Using the spin of an open shell in a 2-RDM bound: 7 electrons in 6 orbitals of the radical C[SiH]O

The radical CH₅OSi (SMILES C[SiH]O). Bond lengths in Å: C–Si 1.90; Si–H7 1.46. We keep 7 electrons in 6 localized ROHF/6-31G orbitals of the doublet, and freeze the other 26. Filled in the mean field: 1 = σ(C–Si), 2 = σ(Si–H7), 3 = p(O). Half filled: 4 = sp(Si). Empty: 5 = σ*(C–Si), 6 = σ*(Si–H7).

H = Σ h_pq E_pq + ½ Σ (pq|rs)(E_pq E_rs − δ_qr E_ps), where E_pq = a_p†a_q + b_p†b_q, and a and b annihilate up and down electrons. Our bounds are for this finite model, defined by these rounded integrals, with h_pq = h_qp, (pq|rs) = (qp|rs) = (rs|pq) and all others zero. Repulsion integrals under 12 were replaced by their mean field. All energies are in millihartree.
h11 = −2469, h22 = −2445, h33 = −2405, h44 = −2023, h55 = −1818, h66 = −1809, h12 = −85, h13 = −35, h14 = 1, h15 = 138, h16 = −49, h23 = 36, h24 = −2, h25 = 70, h26 = −114, h34 = 10, h35 = −27, h36 = −27, h45 = 14, h46 = −4, h56 = 49
(11|11) = 574, (11|22) = 270, (11|33) = 225, (11|44) = 307, (11|55) = 467, (11|66) = 296, (22|22) = 567, (22|33) = 229, (22|44) = 315, (22|55) = 288, (22|66) = 493, (33|33) = 728, (33|44) = 256, (33|55) = 273, (33|66) = 271, (44|44) = 406, (44|55) = 312, (44|66) = 319, (55|55) = 428, (55|66) = 307, (66|66) = 471
(14|14) = 25, (15|15) = 101, (16|16) = 17, (24|24) = 32, (25|25) = 18, (26|26) = 114, (35|35) = 16, (36|36) = 16, (45|45) = 29, (46|46) = 31, (56|56) = 22
(11|14) = −34, (11|15) = 59, (11|16) = −17, (11|25) = −35, (11|26) = 43, (11|35) = −22, (11|45) = −49, (11|46) = −20, (11|56) = −27, (22|15) = −43, (22|16) = 41, (22|24) = −34, (22|26) = −69, (22|36) = −23, (22|45) = 28, (22|46) = 55, (22|56) = −13, (33|15) = −36, (33|26) = 31, (33|34) = −12, (33|35) = 71, (33|36) = 72, (33|46) = −17, (33|56) = 18, (44|14) = 32, (44|15) = −40, (44|24) = 37, (44|26) = 36, (44|56) = 17, (55|14) = −22, (55|15) = 36, (55|25) = −20, (55|26) = 43, (55|35) = −12, (55|45) = −27, (55|46) = −12, (55|56) = −15, (66|15) = −43, (66|16) = 30, (66|24) = −29, (66|26) = −59, (66|36) = −16, (66|45) = 16, (66|46) = 35
(12|26) = 16, (14|15) = −29, (14|56) = 14, (15|16) = −13, (15|45) = −20, (16|45) = 12, (16|56) = −12, (24|26) = 33, (24|56) = 12, (25|56) = 15, (26|46) = −27, (35|36) = 13

How cheaply can we narrow the window on the energy E of the lowest doublet, and how much comes from its spin alone? The variational 2-RDM (two-electron reduced density matrix) lower bound, or bootstrap, is a semidefinite program. Its unknowns are the one- and two-body moments (expectation values), and it minimizes ⟨H⟩ under conditions that the true state meets. The moments that it finds, the minimizer, need not be those of any state. They can be taken real, and averaged over spin rotations. For an open shell, averaging over rotations makes the program smaller but the bound weaker. We start with the sum rules ⟨N⟩ = 7, ⟨E_pq N⟩ = 7⟨E_pq⟩ and ⟨S²⟩ = ¾, and with ⟨O†O⟩ ≥ 0 for every O that removes two electrons (the P condition), adds two (Q) or moves one (G). Our plan from the start is to take the state with Sz = S in place of the average over rotations. In the first step we compare that with some cheap conditions, and then we set a target for the gap. At each later step we try further conditions, going on to larger ones, up to a limit, if none gains much. We shortlist them by their results, and from that list keep the cheapest that meets the target, or else the cheapest that gains at least half as much as the best.

For orbital 1, say, α1 = a1†a1, β1 = b1†b1, α1′ = 1 − α1, n1 = E11, m1 = 2 − n1, S1 is its spin, and z1, s1 and d1 project on zero, single and double occupation. A configuration lists the number of electrons in each orbital. The upper bound comes from a truncated configuration-interaction (CI) trial state, here CISD (up to two electrons moved from 222100), at −10218.484. Its main configurations, with their weights rounded down, are 222100 98.3%, 202102 0.68%, 022120 0.56%, 202201 0.10%, 022210 0.07%, 212002 0.06%. We build several such states with the help of full CI, which is affordable here, and pick one with a small error. Full CI also guides the search, by showing how much is left to gain. Numbers are computed in floating point unless they are called proved. Proved bounds are rounded outwards. Unproved energies and gains can be off by 1 in their last digit, as we round them so that they add up. Working uses the printed numbers, an expectation value given without working uses the unrounded moments, and a 0 may be a small number rounded.

Step 1. P, Q and G give −10221.564, which leaves a gap of 3.080. We show a few of the moments, rounded, in units of 10⁻⁴. We mostly pick ones that differ a lot from the trial state's, or that a test below depends on.
moment | meaning | trial state | minimizer
d6 | σ*(Si–H7) doubly occupied | 77 | 93
m1n6 | holes in σ(C–Si) times electrons in σ*(Si–H7) | 11 | 127
n5n6 | electrons in σ*(C–Si) times electrons in σ*(Si–H7) | 6 | 146
S4·S5 | spin correlation of sp(Si) and σ*(C–Si) | 0 | 9
S4·S6 | spin correlation of sp(Si) and σ*(Si–H7) | 0 | 17
E51² | a pair from σ(C–Si) to σ*(C–Si) | −1496 | −1608
E61E54 | electrons from σ(C–Si) to σ*(Si–H7) and from sp(Si) to σ*(C–Si) | −215 | −676
Against the trial state, the minimizer changes the terms of H that move no electrons by +4.99. Among the others, it saves most on moving a pair from σ(C–Si) to σ*(C–Si) (−1.13), then two electrons from σ(C–Si) and sp(Si) to σ*(C–Si) and σ*(Si–H7) (−1.11), then a pair from σ(Si–H7) to σ*(Si–H7) (−0.94).

In this step we search separately for inequalities that involve the total spin, and reserve up to two numbered tests for them, even if other kinds of test promise more. To find the other numbered tests, we scan thousands of simple inequalities and equations at the minimizer, and pick a few that it breaks, favouring short ones with a large estimated gain.

(1) Let T = S5 + S6, the spin of σ*(C–Si) and σ*(Si–H7), and R = S − T. They must couple to spin ½, so T·S = ½(S² + T² − R²) is 0 if T² = 0, and otherwise has these ranges: T² = ¾, −¼ to ¾; T² = 2, −½ to 1. So T² − T·S ≥ 0.
⟨T·R⟩ = ⟨S1·S5 + S2·S5 + S3·S5 + S4·S5 + S1·S6 + S2·S6 + S3·S6 + S4·S6⟩ = 2 + 0 + 0 + 9 + (−1) + 1 + 0 + 17 = 28
With T·S = T² + T·R, ⟨T² − T·S⟩ = ⟨−T·R⟩ = −28, which is impossible. The trial state gives 1.7.

(2) While sp(Si) holds one electron, the other orbitals have spin 0 or 1, to make ½ in all. Then S4·S = ½(S² + S4² − (S − S4)²) is ¾ or −¼. So S4·S ≤ ¾ s4.
⟨S4·S⟩ = ⟨¾ s4 + S1·S4 + S2·S4 + S3·S4 + S4·S5 + S4·S6⟩ = ¾(9934) + (−6) + (−5) + 0 + 9 + 17 = 7465.5
⟨¾ s4 − S4·S⟩ = ¾(9934) − 7465.5 = −15, which is impossible. The trial state gives 0.2.

(3) The spin of sp(Si) can couple to σ*(Si–H7) only while that holds one electron, and S4·S6 is −¾ in a singlet and ¼ in a triplet. So S4·S6 ≤ ¼ s6.
⟨¼ s6 − S4·S6⟩ = ¼(8) − 17 = −15, which is impossible. The trial state gives 4.3.

Erdahl's T1 condition is ⟨O†O + OO†⟩ ≥ 0 for any sum O of products of three annihilators. The three-body terms cancel. T2 is like T1, but for products of a creator followed by two annihilators. Braces limit O to some orbitals. Three sets in braces give the orbitals for each of O's three factors. Doublet or quartet limits O to that spin.
A condition's cost is its number of Lagrange multipliers: one for an equation or inequality, and r(r + 1)/2 for each spin block with r rows, which makes 2034 for P, Q and G. Its least eigenvalue is that of its matrix at the current minimizer, in the moments' units, with a row for each distinct product of operators. Its gain is the rise in the bound when we add it and solve again.
Instead of averaging over rotations, we can take the member |ψ⟩ of the multiplet with Sz = S. Its up and down moments are then separate unknowns, the sum rules say that N↑ − 4, N↓ − 3 and S₊ = Σ a_p†b_p annihilate it, and each block has one change in Sz instead of one spin.
To search for good orbitals for a type of condition, we estimate the gains of many choices, solve with up to three of the most promising, and list the best. Other candidates may just take the orbitals of a numbered test. In all we solve with 14 conditions, and list 8.
condition | cost | least eigenvalue | gain
(1) alone | 1 | – | 0.043
(2) for every choice of orbitals | 6 | – | 0.119
(1) for every choice of orbitals | 15 | – | 0.148
(3) for every choice of orbitals | 30 | – | 0.040
quartet T2 on {1,4,5,6} | 300 | −25 | 0.912
T1 on {2,6}{2,5,6}{1,2,4,5} | 328 | −39 | 1.031
T1 on {1,2,4,5,6} | 875 | −46 | 1.982
P, Q and G for Sz = S | 5772 | – | 2.093
Taking Sz = S gains most in this table, but we put a low cap on the others' cost. Adding all of T1 instead would gain 2.285 at a cost of 2695. As planned, we take Sz = S from now on, and the gap falls to 0.987. We set a target of 0.3.

Step 2. The unit is now 10⁻⁵.
moment | meaning | trial state | minimizer
m2n5 | holes in σ(Si–H7) times electrons in σ*(C–Si) | 53 | 579
n5n6 | electrons in σ*(C–Si) times electrons in σ*(Si–H7) | 59 | 638
α4 − β4 | spin density of sp(Si) | 99669 | 99494
α5 − β5 | spin density of σ*(C–Si) | 105 | 168
E51² | a pair from σ(C–Si) to σ*(C–Si) | −14958 | −15392

The negative eigenvalues of the whole T1 matrix, over spin orbitals, add up to −1981 in those units, with most weight on products of the orbitals 126 (12%), 256 (9%), 125 (8%) and 156 (7%). Those of T2 add up to −9764, led by 5†26 (5%), 6†15 (4%), 1†26 (4%) and 6†56 (3%).

(4) In a doublet, the spins of σ(C–Si) and σ*(C–Si) are correlated equally along every axis, since S1·S5 − 3 S1z S5z has spin 2, which can't couple ½ to ½.
⟨S1·S5 − 3 S1z S5z⟩ = ⟨½ α1′α5 − ½ β1′α5 − ½ α1′β5 − a1†b5†b1a5 + ½ β1′β5⟩ = ½(722) − ½(803) − ½(630) − (−3) + ½(688) = −8.5, which is impossible.

(5) This tests the amplitude for moving a pair from σ*(C–Si) to σ*(Si–H7) with the T2 operators u = a5†b2b6, v = a5†b2b5 and w = a6†b2b5, writing (u,v) for ⟨u†v + vu†⟩.
(u,u) = ⟨β2α5′β6 + β2′α5β6′⟩ = ⟨β6 + β2′α5 − β2′β6 − α5β6⟩ = 828 + 197 − 809 − 184 = 32
(v,v) = ⟨β2α5′β5 + β2′α5β5′⟩ = ⟨β5 + β2′α5 − β2′β5 − α5β5⟩ = 699 + 197 − 131 − 688 = 77
(w,w) = ⟨β2β5α6′ + β2′β5′α6⟩ = ⟨β5 − β2′β5 + β2′α6 − β5α6⟩ = 699 − 131 + 928 − 141 = 1355
(u,v) = ⟨b6†b5 − b6†b5β2′ − b6†b5α5⟩ = −114 − (−40) − (−122) = 48
(u,w) = ⟨−a6†b6†b5a5⟩ = −236
(v,w) = ⟨a6†a5β2′ − a6†a5β5⟩ = −46 − (−61) = 15
For O = 5u − 2v + w, (O,O) = 25(32) + 4(77) + 1355 − 20(48) + 10(−236) − 4(15) = −917, which is impossible. The trial state gives 736.

Spin-resolved P, Q and G count only the part of O|ψ⟩ whose spin equals its Sz = M ≥ 0. With O′ = [S₊, O] and O″ = [S₊, O′], its squared norm is ⟨O†O⟩ − ⟨O′†O′⟩/(2M + 2) + ⟨O″†O″⟩/(2(2M + 2)(2M + 3)). The quadrupole sum rules say that all two-body operators of spin 2 have zero expectation in a doublet.
We solve with 14 conditions, and list 10.
condition | cost | least eigenvalue | gain
(5) with any coefficients | 6 | −31 | 0.006
T2 on {5,6} | 116 | −19 | 0.001
quadrupole sum rules | 120 | – | 0.062
T2 on {5,6}†{2}{5,6} | 176 | −33 | 0.008
T1 on {1,2,5,6} | 620 | −46 | 0.104
T2 on {5,6}†{2,4}{5,6} | 672 | −69 | 0.047
spin-resolved Q | 786 | −11 | 0.018
spin-resolved P | 786 | −10 | 0.011
T1 on {1,2}{5,6}{2,4,5} | 884 | −95 | 0.173
spin-resolved G | 3294 | −37 | 0.084
We keep T1 on {1,2,5,6}, and the gap falls to 0.883.

Step 3. The unit is now 10⁻⁴.
moment | meaning | trial state | minimizer
m1m2 | holes in σ(C–Si) times holes in σ(Si–H7) | 2 | 47
n5n6 | electrons in σ*(C–Si) times electrons in σ*(Si–H7) | 6 | 55
α4 − β4 | spin density of sp(Si) | 9967 | 9950
α5 − β5 | spin density of σ*(C–Si) | 10 | 16
E51² | a pair from σ(C–Si) to σ*(C–Si) | −1496 | −1537

The negative eigenvalues of T1 add up to −167, led by 126 (9%), 256 (8%), 246 (7%) and 156 (7%). Those of T2 add up to −840, led by 5†26 (4%), 1†26 (4%), 6†15 (3%) and 6†56 (3%).

(6) This tests the amplitude for moving an electron from σ(C–Si) to sp(Si) with the T2 operators u = a6†a1b5, v = a6†a1b6, w = a6†a4b5 and x = a6†a4b6.
(u,u) = ⟨α1β5α6′ + α1′β5′α6⟩ = ⟨β5 − α1′β5 + α1′α6 − β5α6⟩ = 9
(v,v) = ⟨α1α6′β6 + α1′α6β6′⟩ = ⟨β6 + α1′α6 − α1′β6 − α6β6⟩ = 6
(w,w) = ⟨α4β5α6′ + α4′β5′α6⟩ = ⟨α6 + α4β5 − α4α6 − β5α6⟩ = 62
(x,x) = ⟨α4α6′β6 + α4′α6β6′⟩ = ⟨α6 − α4α6 + α4β6 − α6β6⟩ = 1
(u,v) = ⟨b6†b5 − b6†b5α1′ − b6†b5α6⟩ = 3
(u,w) = ⟨a4†a1β5 − a4†a1α6⟩ = 17
(u,x) = ⟨a4†b6†b5a1⟩ = −2
(v,w) = ⟨a4†b5†b6a1⟩ = −14
(v,x) = ⟨−a4†a1α6 + a4†a1β6⟩ = 2
(w,x) = ⟨b6†b5α4 − b6†b5α6⟩ = −2
For O = 2u − 2v − w + x, (O,O) = 4(9) + 4(6) + 62 + 1 − 8(3) − 4(17) + 4(−2) + 4(−14) − 4(2) − 2(−2) = −37, which is impossible. The trial state gives 31. Mixing in 37/68 ≈ 54% of the trial state would repair it, so alone it can close at most that much of the gap.

T2′ extends T2 by letting each of its two squares add its own single annihilators, on any of the same orbitals, to O.
We solve with 23 conditions, and list 12. From a long list like this one we also drop some at random, but never the best of all.
condition | cost | least eigenvalue | gain
(6) alone | 1 | – | 0.010
(6) with any coefficients | 10 | −4.2 | 0.011
T2 on {4,6} | 116 | −0.47 | 0.000
quadrupole sum rules | 120 | – | 0.048
T1 on {2,4,5,6} | 620 | −6.2 | 0.055
spin-resolved Q | 786 | −1.2 | 0.013
spin-resolved P | 786 | −0.91 | 0.009
T1 on {2,4}{1,2,4}{4,5,6} | 868 | −7.5 | 0.116
T1 on {1,2}{5,6}{2,4,5} | 884 | −7.4 | 0.103
T1 on {1,2}{1,4,5,6}{2,4,5,6} | 1812 | −8.0 | 0.269
T2′ on {2,4,6} | 1896 | −4.3 | 0.025
spin-resolved G | 3294 | −3.4 | 0.071
We keep T1 on {1,2}{1,4,5,6}{2,4,5,6}, and the gap falls to 0.614.

Step 4. The unit is now 10⁻⁵.
moment | meaning | trial state | minimizer
m2n5 | holes in σ(Si–H7) times electrons in σ*(C–Si) | 53 | 275
n5n6 | electrons in σ*(C–Si) times electrons in σ*(Si–H7) | 59 | 343
α4 − β4 | spin density of sp(Si) | 99669 | 99592
α6 − β6 | spin density of σ*(Si–H7) | 108 | 134
E51² | a pair from σ(C–Si) to σ*(C–Si) | −14958 | −15337
Against the trial state, the minimizer changes the terms of H that move no electrons by +1.38. Among the others, it saves most on moving a pair from σ(C–Si) to σ*(C–Si) (−0.38), then a pair from σ(Si–H7) to σ*(Si–H7) (−0.33), then two electrons from p(O) to σ*(C–Si) and σ*(Si–H7) (−0.16).

The negative eigenvalues of T1 add up to −560, led by 366 (8%), 355 (8%), 236 (8%) and 256 (5%). Those of T2 add up to −3760, led by 2†36 (5%), 6†15 (4%), 1†35 (4%) and 5†26 (3%).

(7) In a doublet, the spins of σ(C–Si) and σ*(Si–H7) are correlated equally along every axis, since 3 S1z S6z − S1·S6 has spin 2, which can't couple ½ to ½.
⟨3 S1z S6z − S1·S6⟩ = ⟨−½ α1′α6 + ½ β1′α6 + ½ α1′β6 + a1†b6†b1a6 − ½ β1′β6⟩ = −½(89) + ½(94) + ½(50) + 7 − ½(79) = −5, which is impossible.

We solve with 19 conditions, and list 12.
condition | cost | least eigenvalue | gain
T2 on {1,2} | 116 | 15 | 0.000
quadrupole sum rules | 120 | – | 0.023
T1 on {2,3,4,6} | 620 | −12 | 0.006
spin-resolved Q | 786 | −4.0 | 0.008
spin-resolved P | 786 | −1.1 | 0.002
T1 on {2,4}{1,2,4}{4,5,6} | 868 | −9.9 | 0.003
T2 on {1,5,6} | 1422 | −12 | 0.006
T2 on {1,4,5,6}†{1,5}{1,4,5} | 2136 | −18 | 0.015
T1 on {2,3,4,5,6} | 2660 | −26 | 0.045
spin-resolved G | 3294 | −15 | 0.035
T1 on {1,2,5,6}{1,2,5,6}{2,3,4,5,6} | 4964 | −27 | 0.113
T2 on {1,2,5,6}†{2,6}{2,4,5,6} | 5112 | −25 | 0.034
The last addition has cut the gain of T1 on {2,4}{1,2,4}{4,5,6} from 0.116 to 0.003. We keep T1 on {1,2,5,6}{1,2,5,6}{2,3,4,5,6}, and the gap falls to 0.501.

Step 5. The unit is now 10⁻⁴.
moment | meaning | trial state | minimizer
z3 | p(O) empty | 2 | 4
n5n6 | electrons in σ*(C–Si) times electrons in σ*(Si–H7) | 6 | 26
α4 − β4 | spin density of sp(Si) | 9967 | 9961
α5 − β5 | spin density of σ*(C–Si) | 10 | 12
E51² | a pair from σ(C–Si) to σ*(C–Si) | −1496 | −1530

The negative eigenvalues of T1 add up to −26, led by 366 (11%), 355 (8%), 256 (7%) and 445 (6%). Those of T2 add up to −219, led by 2†36 (6%), 1†35 (4%), 6†15 (3%) and 6†26 (3%).

(8) This tests the amplitude for moving an electron from σ*(C–Si) to σ*(Si–H7) with the T2 operators u = b3†a3a6, v = b3†a3a5 and w = b6†a3a6.
(u,u) = ⟨α3β3′α6 + α3′β3α6′⟩ = ⟨α3′ − α3′β3′ − α3′α6 + β3′α6⟩ = 4 − 4 − 4 + 4 = 0
(v,v) = ⟨α3β3′α5 + α3′β3α5′⟩ = ⟨α3′ − α3′β3′ − α3′α5 + β3′α5⟩ = 4 − 4 − 4 + 4 = 0
(w,w) = ⟨α3α6β6′ + α3′α6′β6⟩ = ⟨α6 − α3′α6 + α3′β6 − α6β6⟩ = 95 − 4 + 4 − 80 = 15
(u,v) = ⟨−a6†a5α3′ + a6†a5β3′⟩ = −0 + 1 = 1
(u,w) = ⟨b6†b3α3′ − b6†b3α6⟩ = 0 − (−2) = 2
(v,w) = ⟨−a5†b6†b3a6⟩ = 0
For O = 5u − 4v − w, (O,O) = 25(0) + 16(0) + 15 − 40(1) − 10(2) + 8(0) = −45, which is impossible. The trial state gives 21.1.

We solve with 14 conditions, and list 12.
condition | cost | least eigenvalue | gain
(8) with any coefficients | 6 | −1.1 | 0.002
(8) for every choice of orbitals | 120 | – | 0.002
quadrupole sum rules | 120 | – | 0.019
T1 on {2,3,4,6} | 620 | −0.68 | 0.002
spin-resolved P | 786 | −0.17 | 0.001
spin-resolved Q | 786 | −0.46 | 0.008
T2 on {3,5,6} | 1422 | −1.4 | 0.007
T1 on {2,3,4,5,6} | 2660 | −2.0 | 0.022
spin-resolved G | 3294 | −0.82 | 0.021
T1 on {2,4,5,6}{2,4,5,6}{1,3,4,5,6} | 4964 | −2.0 | 0.038
all of T1 | 8610 | −3.0 | 0.166
T2 on {1,2,5,6}†{1,4,6}{2,4,5} | 11156 | −1.7 | 0.042
We keep all of T1, and the gap falls to 0.335.

Step 6. The unit is now 10⁻⁵.
moment | meaning | trial state | minimizer
m2n5 | holes in σ(Si–H7) times electrons in σ*(C–Si) | 53 | 141
n5n6 | electrons in σ*(C–Si) times electrons in σ*(Si–H7) | 59 | 164
α4 − β4 | spin density of sp(Si) | 99669 | 99627
α5 − β5 | spin density of σ*(C–Si) | 105 | 118
E51² | a pair from σ(C–Si) to σ*(C–Si) | −14958 | −15281

The negative eigenvalues of T2 add up to −739, led by 2†36 (6%), 1†35 (4%), 5†15 (4%) and 6†56 (4%).

(9) In a doublet, the spins of σ*(C–Si) and σ*(Si–H7) are correlated equally along every axis, since 3 S5z S6z − S5·S6 has spin 2, which can't couple ½ to ½.
⟨3 S5z S6z − S5·S6⟩ = ⟨½ α5α6 − ½ β5α6 − ½ α5β6 + a5†b6†b5a6 + ½ β5β6⟩ = ½(41) − ½(44) − ½(61) + 18 + ½(19) = −4.5, which is impossible.

We can ask that a few orbitals have a positive reduced density matrix, with only the electron numbers and spins that the other orbitals can complete. Its higher moments are new unknowns, shared with any other condition on those orbitals.
We solve with 14 conditions, and list 12.
condition | cost | least eigenvalue | gain
quadrupole sum rules | 120 | – | 0.020
density matrix of {3,5,6} | 218 | – | 0.032
spin-resolved Q | 786 | −2.9 | 0.005
spin-resolved P | 786 | −0.34 | 0.001
spin-resolved G | 3294 | −5.6 | 0.015
T2 on {5,6}†{4,5,6}{1,2,5,6} | 3764 | −12 | 0.011
T2 on {1,4,5,6} | 8432 | −12 | 0.026
T2′ on {1,4,5,6} | 9912 | −13 | 0.030
T2 on {1,2,5,6}†{1,4,6}{2,4,5} | 11156 | −13 | 0.025
T2′ on {1,2,3,5,6}†{1,2,3,5}{1,2,3,5,6} | 35130 | −12 | 0.034
T2′ on {1,2,3,5,6}†{1,2,3,5,6}{1,2,3,4,5,6} | 74606 | −29 | 0.111
all of T2 | 102132 | −23 | 0.125
We keep T2′ on {1,2,3,5,6}†{1,2,3,5,6}{1,2,3,4,5,6}, and the gap falls to 0.224.

That meets the target. All three spin-resolved conditions and the quadrupole sum rules, in place of our additions, would leave 0.810. Leaving out each addition in turn would lose 0.000, 0.000, 0.000, 0.003 and 0.111. So all of T1, the costliest that the target can spare, could now be dropped, which would save 8610 and leave a gap of 0.227. For comparison, P, Q and G for Sz = S would leave 0.335 with all of T1 at a cost of 8610, or 0.210 with all of T2′ at a cost of 109632.

For the conditions that we kept, the Lagrange multipliers write H as a constant plus terms with nonnegative expectation values (a sum-of-squares certificate, too long to print). Rounding them and the trial state, checking in exact arithmetic and rounding the result outwards proves −10218.708 ≤ E ≤ −10218.483.
Evaluating the certificate in the trial state shows where the remaining gap is, rounded so as to add up: 0.010 in P, 0.023 in Q, 0.009 in G, 0.013 in all of T1 and 0.169 in T2′ on {1,2,3,5,6}†{1,2,3,5,6}{1,2,3,4,5,6}. The other conditions have under 0.001 each. Full CI gives −10218.691, so 0.207 of the gap is the trial state's own error.